Onsager's bound for 43 ions in a round harmonic trap

43 classical point ions move in three dimensions: 15 of kind A (charge q = 1, stiffness s = 1), 8 of kind B (charge q = 1, stiffness s = 2) and 20 of kind C (charge q = 3, stiffness s = 4). A pair at distance r has the energy qq′/r, and the trap gives each particle qsρ²/2, where ρ is its distance from the centre. Enclose the lowest energy E₀.

Bounds are rounded outwards (lower ones down, upper ones up). Percentage gaps come from the printed bounds.

Onsager's idea is to smear each charge over a ball of radius a. By Newton's theorem that can only lower the repulsions, and it adds the self-energy 3q²/(5a). The result is a charged fluid, whose energy is convex in its density, so it can't lie below the fluid's equilibrium.

The fluid. A layer that encloses the charge y balances at ρ³ = y/s, and adds (3/2)(sy²)^(1/3) per unit charge, whose integral is 0.9(sy⁵)^(1/3). Stiffer kinds lie inside, with empty gaps between them.
kind | y | ρ | energy
C | 0 to 60 | 0 to 2.466 | 1313.76
B | 60 to 68 | 3.107 to 3.24 | 241.87
A | 68 to 83 | 4.082 to 4.362 | 401.78
The total is 1957.41.

Smearing also raises a particle's trap energy by (3/10)qsa². The two costs are least at a³ = q/s, when the ball has the fluid's density, and then total 0.9q²/a. The table uses the unrounded a.
kind | a | cost each | cost in all
A | 1 | 0.9 | 13.50
B | 0.7937 | 1.13393 | 9.07
C | 0.9086 | 8.9152 | 178.30
Subtracting 200.87 gives E₀ ≥ 1756.5.

The best of 300 numerical descents gives 1756.5 ≤ E₀ ≤ 1769.8. Its particles lie at these ρ:
kind | fluid | crystal | 2a | median distance to the nearest particle of any kind
A | 4.08–4.36 | 15 at 4.14–4.16 | 2.00 | 2.53
B | 3.11–3.24 | 8 at 3.14–3.16 | 1.59 | 1.81
C | 0.00–2.47 | 1 at 0.01, 19 at 1.78–1.88 | 1.82 | 1.44

Overlapping balls account for 4.9% of the gap (uncertified, from unrounded values): 55 CC pairs within 1.82, the closest at 1.41. The rest is the smeared crystal's energy above the fluid's. Relative to the correlation energy, 187.6, by which the crystal undercuts the 1957.41 of the fluid, the gap is 7.1%. Other shapes, each at its best size, do no better:
smearing | lower bound | gap
hollow spheres | 1746.4 | 12%
Gaussian clouds | 1749.7 | 11%
balls of one radius, 0.908 | 1756.2 | 7.2%

By the virial theorem the trap holds a third of E₀, so in any ground state its energy is between 585.5 and 590.0.